Freezing one spin at a time: a lower bound for a seven-site cluster with 10 bonds in the Hubbard model

The seven sites have one orbital each, and the 10 bonds are 1–2–3–4–5, 6–7, 1–4, 1–5, 1–6, 1–7 and 2–5. The Hamiltonian is H = −t Σ hᵢⱼ + Σ εᵢnᵢ + U Σ nᵢ↑nᵢ↓, where hᵢⱼ = Σσ (c†ᵢσ cⱼσ + h.c.) hops along a bond. Here t = 1 and U = 3, so energies are in units of t. The site energy εᵢ is −2 on sites 2 and 4, and 0 elsewhere.

We bound E₀, the lowest energy of this finite lattice model with four electrons, from below using only 7×7 matrices.

Bounds are rounded outwards (lower ones down, upper ones up), unless marked “about”. Gaps and percentages come from the printed numbers.

The one-electron levels are −4.0076, −2, −1.6757, −0.1516, 1, 1.2061 and 1.6288, so four free electrons close a shell below a gap of 0.3243. Minimizing the one-body part and the interaction separately gives about −12.015. From above, the best determinant found, with Sᶻ = 1, gives −10.158 and a Lanczos vector of spin 1 over 441 determinants gives E₀ ≤ −10.334, a correlation energy of 0.176.

Every multiplet has a state with two electrons of each spin. Write H = H↑ + H↓, where H↑ has the up spins' one-body terms and half of the interaction. The down electrons don't move in H↑ (a Falicov–Kimball model), so its minimum is found by freezing them on two sites, raising those by 1.5, and filling the lowest two levels. H↓ has the same minimum. There are 21 patterns, in 12 symmetry classes, and all were bounded in interval arithmetic in <0.01 s. These are the lowest eight and the highest two. A bond is cut if just one of its ends holds a frozen electron.

frozen on | equivalent patterns | bonds cut | moving electrons there | energy ≥
{6, 7} | 1 | 2 | 0.02 | −5.9676
{3, 6} | 2 | 4 | 0.05 | −5.9048
{5, 6} | 2 | 5 | 0.10 | −5.8221
{1, 6} | 2 | 5 | 0.11 | −5.7799
{3, 5} | 1 | 5 | 0.13 | −5.7577
{1, 3} | 1 | 7 | 0.17 | −5.6972
{1, 5} | 1 | 6 | 0.19 | −5.6266
{2, 3} | 2 | 3 | 0.19 | −5.3307
{1, 2} | 2 | 6 | 0.37 | −5.0364
{2, 4} | 1 | 6 | 0.52 | −4.7907

With {6, 7} frozen, the filled levels are −3.968 and −2, and the next is −0.910. No pattern cuts fewer than its two bonds. Before rounding, the filled levels add up to the table's first energy, so E₀ ≥ 2×(−5.9676) = −11.9352. That closes 5% of the distance from −12.015 to the upper bound and leaves 910% of the correlation energy.

Nothing yet makes the frozen and the moving electrons share one density, as the two spins do at Sᶻ = 0 in any multiplet. Adding Σ wᵢ(nᵢ↑ − nᵢ↓) to H↑ and subtracting it from H↓ leaves H unchanged, and keeps the halves mirror images. A moving electron now pays wᵢ and a frozen one −wᵢ. The table gives mean densities per spin and site for the pattern above, each rounded on its own, and tuned values of w, with w₁ = 0.

equivalent sites | frozen | moving | trial state | w
1 | 0 | 0.17 | 0.27 | 0
2, 4 | 0 | 0.80 | 0.50 | 0.2
3 | 0 | 0.08 | 0.12 | −0.22
5 | 0 | 0.14 | 0.18 | −0.18
6, 7 | 1 | 0.01 | 0.21 | −0.19

lowest patterns now | bonds cut | filled levels' sum ≥ | Σw over the pattern | energy ≥
{6, 7} | 2 | −5.7008 | −0.38 | −5.3208
{2, 3} | 3 | −5.3399 | −0.02 | −5.3199
{2, 5} | 4 | −5.2995 | 0.02 | −5.3195
{1, 6} | 5 | −5.5080 | −0.19 | −5.3180
{2, 4} | 6 | −4.9163 | 0.4 | −5.3163
{1, 2} | 6 | −5.0904 | 0.2 | −5.2904

So E₀ ≥ 2×(−5.3208) = −10.6416, and the gap shrinks by 81%, to 175% of the correlation energy. For other U and electron numbers N the same steps give:

U | N | a lowest pattern at w = 0 | bonds cut | E₀ ≥ | with tuned w | E₀ ≤ (determinant)
−4 | 4 | {2, 4} | 6 | −18.696 | −18.094 | −18.026
0.5 | 4 | {6, 7} | 2 | −11.997 | −11.461 | −11.407
2 | 4 | {6, 7} | 2 | −11.955 | −10.915 | −10.624
4 | 4 | {6, 7} | 2 | −11.920 | −10.429 | −9.741
8 | 4 | {6, 7} | 2 | −11.881 | −9.927 | −8.577
16 | 4 | {6, 7} | 2 | −11.847 | −9.518 | −7.834
3 | 2 | {6} | 2 | −7.972 | −7.575 | −7.385
3 | 6 | {1, 3, 5} | 8 | −13.920 | −11.248 | −10.406
3 | 8 | {1, 5, 6, 7} | 4 | −11.167 | −9.156 | −8.228
3 | 10 | {1, 2, 3, 4, 5} | 2 | −4.284 | −3.801 | −3.358